The one-dimensional soft-Coulomb model of [He–He–H]³⁺

Two electrons on a continuous line repel by w(r) = 1/√(r² + 1), in atomic units. Fixed nuclei of charges 2, 2 and 1 at x = −2.25, −0.25 and 2.25 attract each with v(x) = −2/√((x + 2.25)² + 1) − 2/√((x + 0.25)² + 1) − 1/√((x − 2.25)² + 1). E is the lowest singlet, and E′ the lowest triplet. Nuclear repulsion is not included.

Bounds, including those on v and orbital energies, are rounded outwards (lower ones down, upper ones up). Gaps come from the printed numbers.

Cutting the line at ±8 with Neumann conditions can only lower E, and v ≥ −0.696 outside. With one or two electrons out there, their repulsion dropped and the rest bounded as below, the energy is at least −2.948 − 0.696 = −3.644 or −2 × 0.696 = −1.392. So a lower bound for |x| < 8 holds on the whole line, up to −3.644.

At the nuclei, v(−2.25) = −2 − 2/√5 − 1/√21.25 = −3.111, v(−0.25) = −2/√5 − 2 − 1/√7.25 = −3.266 and v(2.25) = −2/√21.25 − 2/√7.25 − 1 = −2.177. Inside the cuts, orbitals 1 to 4 have energies of at least −2.948, −2.392, −1.883, −1.464. Dropping w gives E ≥ −2 × 2.948 = −5.896.

A preliminary trial state gives E ≤ −5.21. Bazley's inequality w ≥ P[P(w + c)⁻¹P]⁻¹P − c holds for any projection P and shift c > 0. If P keeps the orbital products with energy under the cutoff −5.21 + c, all others stay at or above −5.21, and a finite matrix gives the bound. For the orbitals (1,1) alone, ⟨w⟩ ≈ 0.719 would become 1/0.7219 − 0.7 ≈ 0.685 at c = 0.7. The cutoff −4.51 keeps (1,1), (1,2), (1,3) and (2,2), where 1/(w + 0.7) ≈ [[0.722, −0.001, 0.067, −0.076], [−0.001, 0.721, −0.040, −0.001], [0.067, −0.040, 0.870, −0.086], [−0.076, −0.001, −0.086, 0.823]]. From unrounded entries and orbital energies, H becomes [[−5.1877, −0.0034, −0.0969, 0.1191], [−0.0034, −4.6488, 0.0652, 0.0082], [−0.0969, 0.0652, −4.3584, 0.1138], [0.1191, 0.0082, 0.1138, −4.2459]], which gives −5.217. The best trial state's main configurations in the first eight orbitals have these uncertified weights.
orbitals | energy | in that matrix's lowest state | in the best trial state
(1,1) | −2 × 2.948 = −5.896 | 0.9649 | 0.9599
(2,2) | −2 × 2.392 = −4.784 | 0.0184 | 0.0195
(1,3) | −2.948 − 1.883 = −4.831 | 0.0167 | 0.0179
(1,4) | −2.948 − 1.464 = −4.412 | left out | 0.0013
(2,4) | −2.392 − 1.464 = −3.856 | left out | 0.0003
(3,3) | −2 × 1.883 = −3.766 | left out | 0.0002
all others | – | under 0.0005 | 0.0009

Rayleigh–Ritz with walls at ±8 gives upper bounds, and gaps are relative to w's effect, 0.682.
c | cutoff | Neumann states | lower | upper | gap | time
0.7 | −4.51 | 4 | −5.2169 | −5.2100 | 1.0% | 20 ms
1.5 | −3.71 | 10 | −5.2150 | −5.2133 | 0.25% | 20 ms
3 | −2.21 | 30 | −5.21444 | −5.21411 | 0.048% | 30 ms
5 | −0.21 | 77 | −5.214354 | −5.214278 | 0.011% | 30 ms
10 | 4.79 | 185 | −5.2143373 | −5.2143314 | 0.00087% | 50 ms
So −5.2143373 ≤ E ≤ −5.2143314. Removing one electron leaves [He–He–H]⁴⁺ in [−2.94716, −2.94715], costing 2.2671714 to 2.2671873.

The same method encloses the other state.
state | bound without w (inside the cuts) | main orbitals and weight | lower | upper | minus E
lowest triplet | −5.340 | (1,2), 98% | −4.8925438 | −4.8925390 | [0.3217876, 0.3217983]

Moving the three nuclei gives:
spacings | nuclear repulsion | that plus E | E′ − E
1, 1.5 | 4w(1) + 2w(1.5) + 2w(2.5) = 4.6806 | [−1.59559, −1.59558] | [0.67141, 0.67143]
1.5, 2 | 4w(1.5) + 2w(2) + 2w(3.5) = 3.6627 | [−2.04719, −2.04718] | [0.47563, 0.47565]
2, 2.5 | 4w(2) + 2w(2.5) + 2w(4.5) = 2.96549665 | [−2.2488407, −2.2488347] | [0.3217876, 0.3217983]
2.5, 3 | 4w(2.5) + 2w(3) + 2w(5.5) = 2.4758 | [−2.32900, −2.32899] | [0.19649, 0.19651]
3.5, 4 | 4w(3.5) + 2w(4) + 2w(7.5) = 1.8483 | [−2.39679, −2.39678] | [0.04411, 0.04413]
The total falls at each step outwards.